Band minimum with Rashba spin–orbit coupling, in a centred rectangular lattice with plane group c2mm

A spin-½ particle in the infinite plane has H = p² + 1.5 p₁σy − 1.5 p₂σx + V, where p₁ and p₂ are the components of −i∇ along ∇x and across it (on the side of ∇y), and

V = −C₁ + 0.4 C₂
C₁ = cos x cos y
C₂ = cos 2y

The coordinates are the phases bᵢ·r of the conventional cell's reciprocal basis, so ∇² = ∂x² + 0.75∂y², with energies in units of ħ²b₁²/2m. Reciprocal vectors G = (h, j) have integer entries with h + j even, and |G|² = h² + 0.75j². Bound its least energy E₁ over all Bloch vectors.

Bounds are rounded outwards (lower ones down, upper ones up), and squared distances are rounded up. Percentages come from the printed numbers.

Term by term V ≥ −(1×1 + 0.4×1) = −1.4, and subdividing the cell proves V ≥ v = −0.713. First bound E₀, the least energy of p² + V, whose eigenfunction is positive and so fully symmetric.

function | t = p² | mean square
f₁ = 1 | 0 | 1
f₂ = cos x cos y | 1.75 | 1/4
f₃ = cos 2y | 3 | 1/2
f₄ = cos 2x | 4 | 1/2
f₅ = cos 2x cos 2y | 7 | 1/4
f₆ = cos x cos 3y | 7.75 | 1/4

C₁f₁ = f₂
C₂f₁ = f₃
Vf₁ = −f₂ + 0.4 f₃
C₁f₂ = (1/4) f₁ + (1/4) f₃ + (1/4) f₄ + (1/4) f₅
C₂f₂ = (1/2) f₂ + (1/2) f₆
Vf₂ = −0.25 f₁ + 0.2 f₂ − 0.25 f₃ − 0.25 f₄ − 0.25 f₅ + 0.2 f₆

Orthogonal to f₁ and f₂, p² + V ≥ t + v ≥ 3 − 0.713 = 2.287. So E = −0.14 is a lower bound if the Schur complement of p² + V − E on f₁ and f₂ is nonnegative. Each other function lowers that by at most the product of its couplings over t + v − E, which leaves [[a, b], [b, c]], with
a = 0.14 − 0.08/2.427 ≥ 0.107
c = 0.5225 − 0.03125/2.427 − 0.03125/3.427 − 0.015625/6.427 − 0.01/7.177 ≥ 0.4966
|b| = |−0.25 + 0.05/2.427| ≤ 0.2294
As a > 0 and ac ≥ b², E₀ ≥ −0.14. From above, f₁ + u f₂ has energy (−0.5 u + 0.4875 u²)/(1 + 0.25 u²), and u = 0.48 gives E₀ ≤ −0.120. More functions give −0.1353 ≤ E₀ ≤ −0.1352.

Without V the least energy is min [p² − 1.5 |p|] = −0.5625, so E₁ ≥ −1.276. Multiplying the minimizing spinor plane wave by that eigenfunction gives E₁ ≤ E₀ − 0.5625 ≤ −0.697. Completing squares, H = (p₁ + 0.75σy)² + (p₂ − 0.75σx)² − 1.125 + V. A gauge field, even a matrix one, can't bring the kinetic energy below that of the spinor's modulus, so this diamagnetic inequality gives E₁ ≥ E₀ − 1.125 ≥ −1.261. Or give a share s of p² to the spin terms and the rest to V, and add the two parts' least energies. These rows include the best of s = 0.1, 0.2, …, 0.9:

s | spin part ≥ | lattice part ≥ | E₁ ≥
0.6 | −0.938 | −0.249 | −1.187
0.8 | −0.704 | −0.343 | −1.047

V's symmetries, with the spin turned to match, and time reversal leave 1/4 of the zone, a quadrilateral with corners Γ = (0, 0), (0, 1), (7/8, 0) and (1/8, 1). Keep 82 spinor waves, and use H ≥ p² − 1.5 |p| − 0.713 on the rest, with |p| ≥ |G| − max |k|, in a Schur complement at energy 0.8, to get a lower matrix. Cut the domain into cells, and let μ be the lower matrix's least eigenvalue at k, which is at most the lowest band there. For any point c, μ − |k − c|² is concave in k, so its least value at the corners bounds the whole cell. With rounded entries, eight triangles give E₁ ≥ −0.893:

corners | μ there | c | squared distance to c | least difference
Γ, (0, 1/2), (1/16, 1/2) | −0.541, −0.729, −0.740 | (1/16, 1/2) | 0.192, 0.004, 0 | −0.740
Γ, (7/16, 0), (1/2, 1/2) | −0.541, −0.777, −0.756 | (0.47, 0.22) | 0.258, 0.038, 0.060 | −0.816
Γ, (1/2, 1/2), (1/16, 1/2) | −0.541, −0.756, −0.740 | (0.3, 0.47) | 0.256, 0.041, 0.058 | −0.798
(0, 1/2), (0, 1), (1/16, 1/2) | −0.729, −0.833, −0.740 | (0.02, 0.87) | 0.104, 0.014, 0.105 | −0.847
(1/16, 1/2), (0, 1), (1/8, 1) | −0.740, −0.833, −0.850 | (0.11, 0.89) | 0.117, 0.022, 0.010 | −0.860
(1/16, 1/2), (1/2, 1/2), (1/8, 1) | −0.740, −0.756, −0.850 | (0.26, 0.82) | 0.116, 0.135, 0.043 | −0.893
(7/16, 0), (11/16, 1/4), (1/2, 1/2) | −0.777, −0.826, −0.756 | (0.6, 0.2) | 0.057, 0.010, 0.078 | −0.836
(7/16, 0), (7/8, 0), (11/16, 1/4) | −0.777, −0.850, −0.826 | (0.74, 0.02) | 0.092, 0.019, 0.043 | −0.869

Ritz's value at about (0.807, 0), found by the bisection below, gives E₁ ≤ −0.852668. The slack is the distance to the best upper bound, as a share of E₀ − E₁ ≈ 0.717. Now bisect the worst cell repeatedly, each half keeping its parent's bound if that is better. Here the corner values and distances aren't rounded.

method | E₁ ≥ | slack | time
diamagnetic | −1.261 | 57% | –
sharing, s = 0.8 | −1.047 | 27% | –
two triangles | −1.178 | 45% | 14 ms
eight triangles | −0.892 | 5.5% | 81 ms
30 triangles | −0.852704 | 0.0050% | 0.3 s

So −0.852704 ≤ E₁ ≤ −0.852668. At Γ the band is at least −0.541, so the minimum isn't there. The spin terms gain between 1.27 and 1.28 times what they do without V. At other couplings:

spin–orbit terms times | E₀ − E₁ | without V | a near-best k
0.5 | [0.164, 0.165] | 0.141 | (0.41, 0)
1 | [0.717, 0.718] | 0.563 | (0.81, 0)
1.5 | [1.481, 1.482] | 1.266 | (0, 0.56)